A particle in a convex heptagon

The vertices are A(0, 0), B(3, 0), C(9, 4), D(8, 6), E(6, 7), F(2, 6) and G(0, 3). Bound the lowest eigenvalue λ of the continuum −∇² with hard walls.

Bounds are rounded outwards (lower ones down, upper ones up), and mean energies are rounded up. Gaps and errors come from the printed bounds.

Each side has a linear function d that vanishes on it, and a point's distance from it is d/|∇d|.

side | function | length | value at (4, 4) | length/distance
AB | d₁ = y | 3 | 4 | 3/4
BC | d₂ = 3y + 6 − 2x | 2√13 | 10 | 13/5
CD | d₃ = 22 − 2x − y | √5 | 10 | 1/2
DE | d₄ = 20 − x − 2y | √5 | 8 | 5/8
EF | d₅ = x + 22 − 4y | √17 | 10 | 17/10
FG | d₆ = 3x + 6 − 2y | √13 | 10 | 13/10
GA | d₇ = x | 3 | 4 | 3/4

The area is S = 41, the perimeter P = 25.412, and the last column adds up to Q = 8.2250. As 2d₂ + d₅ + d₆ = 40, the inradius is R ≤ 40/(2√13 + √17 + √13) ≤ 2.678. With j = 2.4048255… the first zero of J₀, the classical inequalities for convex regions give:

name | inequality | bound
Hersch | λ ≥ (π/2R)² | 0.3440
Makai | λ ≥ (πP/4S)² | 0.2369
Faber–Krahn | λ ≥ πj²/S | 0.4431
Pólya–Szegő | λ ≤ j²Q/2S | 0.5801
Pólya | λ ≤ (πP/2S)² | 0.9479

Next, |∇ψ|² = (7/96)(2∂xψ − 3∂yψ)² + (5/32)(2∂xψ + ∂yψ)² + (1/48)(2∂xψ + 3∂yψ)². The longest chords in these directions are (20/13)×(2, −3) (between F and (66/13, 18/13)), (22/5)×(2, 1) (between A and (44/5, 22/5)) and (7/3)×(2, 3) (between E and (4/3, 0)). On a chord t×v, the squared derivative along v costs at least π²/t², so λ ≥ π²(1183/38400 + 125/15488 + 3/784) ≥ 0.4214.

Barta's bound is the infimum of −∇²φ/φ for a positive φ. With φ = d₁^0.2 d₂^0.8 d₃^0.9 d₅^0.8 d₆^0.2 d₇^0.8 that ratio is

0.16/d₁² + 2.08/d₂² + 0.45/d₃² + 2.72/d₅² + 2.08/d₆² + 0.16/d₇² − 0.96/(d₁d₂) + 0.36/(d₁d₃) + 1.28/(d₁d₅) + 0.16/(d₁d₆) − 1.44/(d₂d₃) + 17.92/(d₂d₅) + 3.84/(d₂d₆) + 2.56/(d₂d₇) − 2.88/(d₃d₅) + 1.44/(d₃d₆) + 2.88/(d₃d₇) − 3.52/(d₅d₆) − 1.28/(d₅d₇) − 0.96/(d₆d₇).

Exact Bernstein coefficients on 14 triangles show it to be at least 0.341. At (3.4, 4.1), where d = (4.1, 11.5, 11.1, 8.4, 9, 8, 3.4), it is 0.3427. This bound is below Faber–Krahn's.

Crouzeix–Raviart elements prove λ₂ ≥ 0.973, so Temple's bound is mean − variance/(0.973 − mean). The trial states are d₁d₂d₃d₄d₅d₆d₇ times a polynomial. The mean energy and variance below belong to the polynomial that is best for Temple, and Rayleigh's upper bound has its own.

degree | terms | mean | variance | Temple | Rayleigh | gap/Rayleigh | time
0 | 1 | 0.6224 | 0.19724 | 0.0598 | 0.6224 | 90% | 7 ms
1 | 3 | 0.5864 | 0.15605 | 0.1827 | 0.5733 | 68% | 8 ms
2 | 6 | 0.5678 | 0.1201 | 0.2714 | 0.5479 | 50% | 10 ms
4 | 15 | 0.5581 | 0.0851 | 0.3529 | 0.5377 | 34% | 20 ms
6 | 28 | 0.55263 | 0.06391 | 0.4005 | 0.5353 | 25% | 30 ms
8 | 45 | 0.54978 | 0.05281 | 0.4249 | 0.53435 | 20% | 50 ms

Lehmann–Goerisch with 1116 quintic finite-element functions gives 0.5337169 ≤ λ ≤ 0.5337172. Measured from the latter, Temple's error at degree 8 is about 170 times Rayleigh's. At G, with 146.3°, ψ grows as r^1.23, but these polynomials as r².